CO₄³⁷⁺ as a regular pentagon: a lower bound from the local energy of a combination of Slater functions

An electron moves around these fixed nuclei, with positions (x, y, z) in bohr:
  1: charge 6 at (0.346, 0, 0)
  2: charge 8 at (0.135, 0.291, 0)
  3: charge 8 at (−0.208, 0.18, 0)
  4: charge 8 at (−0.208, −0.18, 0)
  5: charge 8 at (0.135, −0.291, 0)
E is the ground-state energy. In atomic units, without the constant repulsion between the nuclei, H = −∇²/2 + V, where V is the sum over the nuclei of −(charge)/(distance from the nucleus). Write Δ for ∇².
A variational calculation with many Gaussians gives E ≈ −111.44 (computed). The task is to prove a lower bound without a basis set.

Terms that are alike share a coefficient, and are written as sums:
  Σ is over all the nuclei
  Σ_A is over nucleus 1
  Σ_B is over nuclei 2 and 5
  Σ_K is over the pairs (1, 2) and (1, 5), 0.36 apart
  Σ_L is over the pairs (2, 3) and (5, 4), 0.36 apart
  Σ_M is over the pair (3, 4), 0.36 apart
Inside a sum, a is the electron's distance from the first nucleus and b from the second. So |∇a| = 1 and Δa = 2/a, and c = ∇a·∇b is the cosine of the angle between the directions to the two nuclei. Also r² = x² + y² + z².

For a positive function P, which may have cusps but no kink across a surface, the local energy of φ = P is
  W = Hφ/φ = V − ΔP/(2P).
For any state ψ, integration by parts gives ⟨ψ|H − W|ψ⟩ = ∫|∇ψ − ψ∇φ/φ|²/2 ≥ 0, so E ≥ inf W (Barta's inequality). If P is a linear combination of fixed functions, W ≥ a given bound is one linear constraint on the coefficients for each point, so the best bound comes from linear programs, and needs no integrals. Only a few constraints are active. Adding a multiple of f to P changes W at the rate ((V − W)f − Δf/2)/P. The sum of these rates, weighted by the active constraints' Lagrange multipliers, is the rate at which the best bound starts to change, so it gives the coefficient's sign. The exception is an f that outgrows P far away, as a negative coefficient would then make P negative. Limits are for ε → 0⁺. Where W diverges, the constraint is that its leading coefficient is not negative, and the rates are those of that coefficient. The rates use the printed coefficients. Multipliers and optimized values are only computed. The multipliers add up to 1, apart from those where W diverges, and negligible ones are left out. “Proved” means that P > 0 and W ≥ the bound were verified for all configurations by interval arithmetic on boxes, with 1/r as a coordinate far away, and with each pole bounded through its coefficient. Proved bounds are rounded down, and the gaps and their percentages come from the bounds and E as printed.

Far away, W tends to −k²/2 if P falls off as exp(−kr), so the bound can only approach E if k ≤ √(−2E) ≈ 14.9. Start with equal orbitals on all the nuclei, P = Σ(exp(−13a)). At a nucleus, W has a pole with coefficient 13/P minus the charge. For one nucleus of each kind:
  nucleus 1: P ≈ 1.020, coefficient 6.745
  nucleus 2: P ≈ 1.020, coefficient 4.745
  nucleus 3: P ≈ 1.020, coefficient 4.745
No pole is negative, and E ≥ −167 is proved, which leaves a gap of 56 to the computed E. W is lowest at (0.03, 0, 0), 0.30 from nuclei 3 and 4, which is constraint (1).

Each new term comes from a scan of simple ones, with exponents and constants sized from the variational calculation. Every candidate in turn is added, with all the coefficients roughly optimized, and is set aside if that fails or makes them very large. One of the rest is picked by how close its bound comes to the computed E, with a penalty for a long formula. The other candidates shown are sampled afterwards, favouring those that gain, but leaving out any that beat it or nearly tie. Pairs of the candidates shown are tried too, though some may be skipped. A pair is kept only if it looks clearly better than those tried that include the term picked and have no tiny coefficient. These tries are reported only when they are adopted.

Round 1. About 110 candidates are tried for a term βf, including these:
  f = Σ_B(a³ exp(−13a)), Δf = Σ_B((12a − 104a² + 169a³) exp(−13a)). It outgrows P far away, so β ≥ 0.
  f = Σ_L(ab exp(−6.5a − 6.5b)), Δf = Σ_L((2a/b + 2b/a − 13a(2 + c) − 13b(2 + c) + 2c + 84.5ab(1 + c)) exp(−6.5a − 6.5b)). It outgrows P far away, so β ≥ 0.
  f = Σ_K((a − b) exp(−13a)), Δf = Σ_K((2/a − 2/b − 52 + 26b/a + 169a − 169b + 26c) exp(−13a)).
  f = Σ_M(exp(−13b)/(0.2 + a) + exp(−13a)/(0.2 + b)), Δf = Σ_M((−26/(a(0.2 + b)) + 169/(0.2 + b) − 2/(b(0.2 + b)²) + 26c/(0.2 + b)² + 2/(0.2 + b)³) exp(−13a) + (−26/(b(0.2 + a)) + 169/(0.2 + a) − 2/(a(0.2 + a)²) + 26c/(0.2 + a)² + 2/(0.2 + a)³) exp(−13b)).
  f = exp(−13√(0.1 + r²)), Δf = (169r²/(0.1 + r²) + 13r²/((0.1 + r²)√(0.1 + r²)) − 39/√(0.1 + r²)) exp(−13√(0.1 + r²)).
  f = Σ_A(a² exp(−13a)), Δf = Σ_A((6 − 78a + 169a²) exp(−13a)). It outgrows P far away, so β ≥ 0.
  f = y² exp(−13√(0.1 + r²))/(0.1 + r²), Δf = (2/(0.1 + r²) − 91y²/((0.1 + r²)√(0.1 + r²)) − 14y²/(0.1 + r²)² + 169r²y²/(0.1 + r²)² + 65r²y²/((0.1 + r²)²√(0.1 + r²)) + 8r²y²/(0.1 + r²)³) exp(−13√(0.1 + r²)).
With all the coefficients optimized again:
  f | rate at (1) | best β | bound
  Σ_B(a³ exp(−13a)) | 0.71 | 110 | −147
  Σ_L(ab exp(−6.5a − 6.5b)) | 2.3 | 59 | −134
  Σ_K((a − b) exp(−13a)) | 3.0 | 0.98 | −164
  Σ_M(exp(−13b)/(0.2 + a) + exp(−13a)/(0.2 + b)) | −3.0 | no gain (meaning under about 1% of what is left to gain)
  exp(−13√(0.1 + r²)) | 18 | 57 | −135
  Σ_A(a² exp(−13a)) | 0.89 | 93 | −155
  y² exp(−13√(0.1 + r²))/(0.1 + r²) | −1.7 | −1.9 | −164
Keep Σ_L(ab exp(−6.5a − 6.5b)), so that P = Σ(exp(−13a)) + β Σ_L(ab exp(−6.5a − 6.5b)).
With β = 60, E ≥ −135 is proved, which leaves a gap of 24.
At the optimum, the active constraints are:
  (1) (0.2, 0.1, 0), 0.18 from nucleus 1: multiplier 0.58
  (2) (−0.12, 0.16, 0), 0.090 from nucleus 3: multiplier 0.42

Round 2. About 110 candidates are tried for a term γf, including these:
  f = x exp(−13√(0.1 + r²))/(0.1 + r²), Δf = (−65x/((0.1 + r²)√(0.1 + r²)) − 10x/(0.1 + r²)² + 169r²x/(0.1 + r²)² + 65r²x/((0.1 + r²)²√(0.1 + r²)) + 8r²x/(0.1 + r²)³) exp(−13√(0.1 + r²)).
  f = Σ_L((b² − a²) exp(−20b)), Δf = Σ_L((40a²/b − 120b − 400a² + 80ac + 400b²) exp(−20b)).
  f = Σ_K(exp(−10.4a − 2.6b)), Δf = Σ_K((−20.8/a − 5.2/b + 6.76(17 + 8c)) exp(−10.4a − 2.6b)).
  f = Σ_L(exp(−6.5a − 6.5b)/(a + b)), Δf = Σ_L((−13/(a(a + b)) − 13/(b(a + b)) + 84.5(1 + c)/(a + b) − 2/(a(a + b)²) − 2/(b(a + b)²) + 26(1 + c)/(a + b)² + 4(1 + c)/(a + b)³) exp(−6.5a − 6.5b)).
  f = z² exp(−13√(0.1 + r²))/(0.1 + r²), Δf = (2/(0.1 + r²) − 91z²/((0.1 + r²)√(0.1 + r²)) − 14z²/(0.1 + r²)² + 169r²z²/(0.1 + r²)² + 65r²z²/((0.1 + r²)²√(0.1 + r²)) + 8r²z²/(0.1 + r²)³) exp(−13√(0.1 + r²)).
With all the coefficients optimized again:
  f | rates at (1), (2) | weighted sum | best γ | bound
  x exp(−13√(0.1 + r²))/(0.1 + r²) | 1.6, −0.42 | 0.75 | no gain
  Σ_L((b² − a²) exp(−20b)) | −0.0061, 4.2 | 1.8 | 0.63 | −133.4
  Σ_K(exp(−10.4a − 2.6b)) | 13, −0.68 | 7.3 | no gain
  Σ_L(exp(−6.5a − 6.5b)/(a + b)) | −4.2, 34 | 12 | 0.12 | −133.8
  z² exp(−13√(0.1 + r²))/(0.1 + r²) | −0.14, −0.11 | −0.13 | −15 | −132.5
Keep z² exp(−13√(0.1 + r²))/(0.1 + r²), so that P = Σ(exp(−13a)) + β Σ_L(ab exp(−6.5a − 6.5b)) + γz² exp(−13√(0.1 + r²))/(0.1 + r²).
With γ = −15 and β = 60, E ≥ −133 is proved, which leaves a gap of 22.
One more step was tried here, but is left out, as it gained little or was not proved.

Round 3. So far k = 13. Try other values in P = Σ(exp(−ka)) + β Σ_L(ab exp(−0.5ka − 0.5kb)) + γz² exp(−k√(0.1 + r²))/(0.1 + r²), optimizing the coefficients for each:
  k = 10: −129.3
  k = 11: −130.0
  k = 12: −130.9
  k = 13: −132.5
  k = 14: −135.4
Keep k = 10, so that P = Σ(exp(−10a)) + β Σ_L(ab exp(−5a − 5b)) + γz² exp(−10√(0.1 + r²))/(0.1 + r²).
With γ = −5 and β = 13, E ≥ −129.4 is proved, which leaves a gap of 18.
At the optimum, the active constraints are:
  (1) (−0.099, 0.139, 0), 0.12 from nucleus 3: multiplier 0.85
  (2) (0.01, 0, 0.15), 0.32 from nuclei 3 and 4: multiplier 0.15

Round 4. About 110 candidates are tried for a term δf, including these:
  f = exp(−20√(0.1 + r²)), Δf = (400r²/(0.1 + r²) + 20r²/((0.1 + r²)√(0.1 + r²)) − 60/√(0.1 + r²)) exp(−20√(0.1 + r²)).
  f = Σ_B(exp(−10a)/(0.5 + a)), Δf = Σ_B((−20/(a(0.5 + a)) + 100/(0.5 + a) − 2/(a(0.5 + a)²) + 20/(0.5 + a)² + 2/(0.5 + a)³) exp(−10a)).
  f = exp(−10√(0.1 + r²)), Δf = (100r²/(0.1 + r²) + 10r²/((0.1 + r²)√(0.1 + r²)) − 30/√(0.1 + r²)) exp(−10√(0.1 + r²)).
  f = Σ_M(exp(−5a − 5b)/(a + b)), Δf = Σ_M((−10/(a(a + b)) − 10/(b(a + b)) + 50(1 + c)/(a + b) − 2/(a(a + b)²) − 2/(b(a + b)²) + 20(1 + c)/(a + b)² + 4(1 + c)/(a + b)³) exp(−5a − 5b)).
With all the coefficients optimized again:
  f | rates at (1), (2) | weighted sum | best δ | bound
  exp(−20√(0.1 + r²)) | 0.016, 0.23 | 0.048 | 51 | −128.4
  Σ_B(exp(−10a)/(0.5 + a)) | −7.7, −4.1 | −7.2 | −0.054 | −128.9
  exp(−10√(0.1 + r²)) | 0.33, 6.0 | 1.2 | 7.4 | −125.7
  Σ_M(exp(−5a − 5b)/(a + b)) | 3.2, −1.0 | 2.6 | no gain
Keep exp(−10√(0.1 + r²)), so that P = Σ(exp(−10a)) + β Σ_L(ab exp(−5a − 5b)) + γz² exp(−10√(0.1 + r²))/(0.1 + r²) + δ exp(−10√(0.1 + r²)).
With δ = 7, γ = −9 and β = 0.8, E ≥ −126 is proved, which leaves a gap of 15.

So far, P = Σ(exp(−10a)) + 0.8 Σ_L(ab exp(−5a − 5b)) − 9z² exp(−10√(0.1 + r²))/(0.1 + r²) + 7 exp(−10√(0.1 + r²))
gives E ≥ −126. The gap is 13% of the binding energy, −E.

The search went further. Those steps are left out, as each gained little or was not proved, but they did lead to a better bound. The best one proved is E ≥ −124.7, which leaves a gap of 13, and comes from
  P = Σ(exp(−10a)) − 10z² exp(−10√(0.1 + r²))/(0.1 + r²) + 11.5 exp(−10√(0.1 + r²)) − 1.5 exp(−10√(0.03 + r²)).